Quantum free energy of an octic well at T = 1

With ħ and Boltzmann's constant 1, H = p²/2 + V on the whole line, and V = (1/8)x⁸ − x². Bound F = −T ln Z, where Z = tr e^(−H/T).

Bounds are rounded outwards (lower ones down, upper ones up), and the gaps between them come from the printed numbers, unless stated otherwise.

Take a Gaussian state centred at 0 with variances 3/8 in x and 4/3 in p. By Wick, ⟨x⁸⟩ ≈ 2.0764 and ⟨x²⟩ ≈ 0.3750, so ⟨H⟩ ≈ 0.66667 + 0.25955 − 0.37500 ≈ 0.55122. The variances' product is (n + ½)² = 1/2, and that Bose occupation n gives the entropy S = (n + 1)ln(n + 1) − n ln n ≈ 0.55330. Any state has ⟨H⟩ − TS ≥ F (Gibbs–Bogoliubov), so F ≤ −0.0020.

Oscillator states |n⟩ of frequency 7/4 have ⟨H⟩ ≈ 0.058309n⁴ + 0.11662n³ + 0.29155n² + 0.53681n + 0.23925, whose lowest values are 0.239, 1.243, 4.345, 12.345, 29.442. By Peierls's inequality their Boltzmann factors sum to at most Z, so all those with n ≤ 39 together give F ≤ −0.0851.

From below, V = (93/250)x² − 7203/5000 + P with P = ((1/8)x⁴ + (7/20)x² + 147/200)(x² − 7/5)² ≥ 0. Dropping P lowers every level, and leaves a harmonic well with floor −7203/5000 and ω² = 93/125. The floor plus T ln(2 sinh(ω/2T)), about −1.44060 − 0.11705, gives F ≥ −1.5577.

Golden–Thompson, tr e^(A+B) ≤ tr e^A e^B, puts F above its classical value: Z ≤ √(T/2π) ∫e^(−V/T). The first factor is 0.39894, and interval arithmetic puts the integral at most 4.8192, so F ≥ −0.6537. Keeping ω²x²/2 with the kinetic energy, for ω = 1, Mehler's kernel gives Z ≤ √(ω/(2π sinh(ω/T))) ∫exp((κx² − V)/T) with κ = ω²/2 − Tω tanh(ω/2T) ≈ 0.03788. The first factor is 0.3680, and with κ unrounded the integral is at most 4.9781, so F ≥ −0.6054.

Jensen's inequality for paths about their centroid (Feynman–Hibbs) smears V with variance 1/(12T) = 1/12 into (1/8)x⁸ + (7/24)x⁶ + (35/192)x⁴ − (1117/1152)x² − 4573/55296. The same formula then bounds Z from below, with an integral of at least 3.3947, so F ≤ −0.3032. Binding paths to their centroid with frequency ω = 8/3 (Feynman–Kleinert) cuts the variance to v = (T/ω²)(u coth u − 1) ≈ 0.074877, where u = ω/2T, and adds T ln(sinh u/u) − ω²v/2 ≈ 0.01426. The potential is then about 0.1250x⁸ + 0.2621x⁶ + 0.1472x⁴ − 0.9780x² − 0.06020. Unrounded, it gives an integral of at least 3.4566, so F ≤ −0.3213.

Another split, picked for its gap in a larger basis, is V = (289/54)x² − 2401/216 + P with P = ((1/8)x⁴ + (7/12)x² + 49/24)(x² − 7/3)². Now keep P, and let Π project on the harmonic well's lowest states. The levels of ΠHΠ bound F from above. Replacing P by the smaller PΠ(ΠPΠ)⁻¹ΠP (Bazley–Fox) bounds it from below, and changes only finitely many harmonic levels, so the rest sum exactly. Gaps are relative to the estimated mean energy above V's minimum, Δ ≈ 1.35.
states | F ≥ | F ≤ | gap/Δ | time
2 | −3.315 | 0.450 | 279% | <0.01 s
4 | −0.511 | −0.205 | 23% | <0.01 s
6 | −0.393 | −0.335 | 4.3% | <0.01 s
8 | −0.371 | −0.349 | 1.6% | <0.01 s
12 | −0.3655 | −0.3635 | 0.15% | <0.01 s
16 | −0.36506 | −0.36480 | 0.019% | <0.01 s
24 | −0.3649472 | −0.3649381 | 0.00067% | <0.01 s
32 | −0.3649455 | −0.3649442 | 9.6×10⁻⁵% | <0.01 s
With 12 states the first levels lie in [0.026, 0.028], [0.900, 0.902], [2.88, 2.90], [5.43, 5.46], [8.49, 8.64]. With the first split, 12 states would leave an unrounded gap of 19% of Δ. That split's harmonic bound beats the first row's lower bound.

These are the bounds on F over a range of temperatures, with each simple method's parameters chosen anew.
T | harmonic: F ≥ | classical: F ≥ | Mehler: F ≥ | 32 states | Gaussian: F ≤ | Peierls: F ≤ | Hibbs: F ≤ | Kleinert: F ≤
4 | −6.478 | −4.180 | −4.133 | [−4.013, −4.012] | −2.994 | −3.474 | −4.005 | −4.006
2 | −2.938 | −1.545 | −1.495 | [−1.329, −1.328] | −0.730 | −0.954 | −1.306 | −1.311
1 | −1.558 | −0.654 | −0.606 | [−0.365, −0.364] | −0.002 | −0.085 | −0.303 | −0.321
1/2 | −1.057 | −0.445 | −0.401 | [−0.056, −0.055] | 0.179 | 0.169 | 0.091 | 0.037
1/4 | −0.893 | −0.496 | −0.454 | [0.018, 0.019] | 0.204 | 0.203 | 0.316 | 0.166